Ising model on the rectangular lattice, with J₁, J₂, J₅ and Y

The infinite rectangular lattice consists of the integer points (x, y), with metric R² = x² + 2y². Each site has a spin σ = ±1, and H = Σ J σᵢσⱼ + Σ Y σᵢσⱼσₖσₗ, counting each pair once, with couplings labelled by symmetry class. Y acts on every image of the rectangle (0,0), (1,0), (0,1), (1,1) (1 per site).

class | R² | example | pairs per site
1 | 1 | (0,0) to (1,0) | 1
2 | 2 | (0,0) to (0,1) | 1
5 | 6 | (0,0) to (2,1) | 2

Bound the ground-state energy per site, E₀, for (J₁, J₂, J₅, Y) = (5, 3, −4, 2), (3, 3, −1, 1) and (5, −1, 1, 1).

With spatial averages C = ⟨σᵢσⱼ⟩ and U = ⟨σᵢσⱼσₖσₗ⟩, the energy per site is E = J₁C₁ + J₂C₂ + 2J₅C₅ + YU. An inequality that holds in every state of a small cluster can be averaged over all the cluster's symmetry images. That makes it a linear constraint on these moments in any configuration, periodic or not. Below, a, b, c, … are the values on a cluster's sites, in order, and brackets give the classes of their pairs. Each step adds a constraint that the last optimum violates, and minimizes E again. The steps were picked from a wider search, with the final certificate known.

For (5, 3, −4, 2), E = 5C₁ + 3C₂ − 8C₅ + 2U. Term by term, E ≥ −18 at the moments (C₁, C₂, C₅, U) = (−1, −1, 1, −1).
On the parallelogram a (1,1), b (−1,0), c (0,0), d (0,1) [bc, da in class 1; cd in 2; ab in 5], one of a = b, b ≠ c, c ≠ d, d ≠ a must fail. Their failure rates obey (1 − C₅)/2 + 2(1 + C₁)/2 + (1 + C₂)/2 ≥ 1, or L₁ = 2 + 2C₁ + C₂ − C₅ ≥ 0. It was −2 at the last optimum; now linear programming gives E ≥ −13 at (0, −1, 1, −1).
On the rectangle a (0,0), b (1,0), c (0,1), d (1,1), add these lines, whose means follow the arrows:
  ac + bd → 2C₂
  abcd → U
Over 2⁴ states the least sum is −1, so L₂ = 1 + 2C₂ + U ≥ 0. It was −2; now E ≥ −25/2 at (−1/2, 0, 1, −1).
On the sites of L₂, add:
  ab + cd → 2C₁
  abcd → U
Over 2⁴ states the least sum is −1, so L₃ = 1 + 2C₁ + U ≥ 0. It was −1; now E ≥ −34/3 at (−1/3, −1/3, 1, −1/3).
On a (0,0), b (1,0), c (2,0), d (0,1), e (1,1), add:
  2bc + ab + de → 4C₁
  ad + be → 2C₂
  −2cd → −2C₅
  ae − bd → 0, in a further class 3, with R² = 3
  abde → U
Over 2⁵ states the least sum is −3, so L₄ = 3 + 4C₁ + 2C₂ − 2C₅ + U ≥ 0. It was −4/3; now E ≥ −10 at (0, 0, 1, −1).
The certificate is E + 10 = (1/2)L₂ + (1/2)L₃ + L₄ + 6(1 − C₅), in which no term is negative. From above, a search of periodic cells suggests σ = +1 only where x + 2y ≡ 0 mod 4 (4-site cell). Per cell 2 of 4, 2 of 4 and 0 of 8 pairs are antiparallel, which matches the optimum, so E₀ = −10.
Relative to the ordering energy (a uniformly random configuration’s energy minus this one’s), 10, the gap went 80%, 30%, 25%, 13%, 0, and dropping one constraint reopens it to 5.0% (L₂) or 13% (L₄). Dropping just L₃ costs nothing. For general couplings the multipliers are (J₂ + 2Y − J₁)/4 on L₂, (2Y − J₂)/2 on L₃, (J₁ + J₂ − 2Y)/4 on L₄ and (2Y − J₁ − J₂ − 4J₅)/2 on (1 − C₅). Varying J₂ alone, the proof holds for 1 ≤ J₂ ≤ 4. Below 1 the structure is beaten by σ = −1 only where x ≡ 0 mod 2 (2-site cell), with moments (−1, 1, 1, 1). Above 4 it is beaten by σ = −1 only where x + 2y ≡ 0, 1 mod 4 (4-site cell), with moments (0, −1, 1, 1).

For (3, 3, −1, 1), E = 3C₁ + 3C₂ − 2C₅ + U. With L₁ to L₄, E ≥ −4 at (0, −1, 1, 1).
The certificate is E + 4 = L₁ + (3/4)L₂ + (1/4)L₄ + (1/2)(1 − C₅). Take σ = −1 only where x + 2y ≡ 0, 1 mod 4 (4-site cell). Per cell 2 of 4, 4 of 4 and 0 of 8 pairs are antiparallel, which matches the optimum, so E₀ = −4.
Relative to the ordering energy, 4, dropping one constraint reopens the gap to 13% (L₂) or 8.3% (L₄). Dropping just L₁ costs nothing. The simpler choice of σ = −1 only where x + y ≡ 0 mod 2 (2-site cell) has moments (−1, −1, −1, 1), so the certificate's nonzero term is 1 − C₅ = 2, and it lies (1/2)·2 = 1 above the lower bound.

For (5, −1, 1, 1), E = 5C₁ − C₂ + 2C₅ + U. With L₁ to L₄, E ≥ −7 at (−1, 1, −1, 1).
On the parallelogram a (0,1), b (0,0), c (−1,0), d (1,1) [bc, da in 1; ab in 2; cd in 5], one of a = b, b ≠ c, c ≠ d, d ≠ a must fail. Their failure rates obey (1 − C₂)/2 + 2(1 + C₁)/2 + (1 + C₅)/2 ≥ 1, or L₅ = 2 + 2C₁ − C₂ + C₅ ≥ 0. It was −2; now E ≥ −5 at (−1, −1, −1, 1).
The certificate is E + 5 = L₃ + L₅ + (1 + C₁) + (1 + C₅). Take σ = −1 only where x + y ≡ 0 mod 2 (2-site cell). Per cell 2 of 2, 2 of 2 and 4 of 4 pairs are antiparallel, which matches the optimum, so E₀ = −5.
Relative to the ordering energy, 5, the gap went 40%, 0, and dropping one constraint reopens it to 15% (L₃) or 40% (L₅). As U = 1 + L₃ − 2(1 + C₁), and U ≤ 1 always, any configuration within ε of E₀ has 1 − 2ε ≤ U ≤ 1.

The searches whose results were kept took 0.03 s, with candidate clusters and inequalities already listed.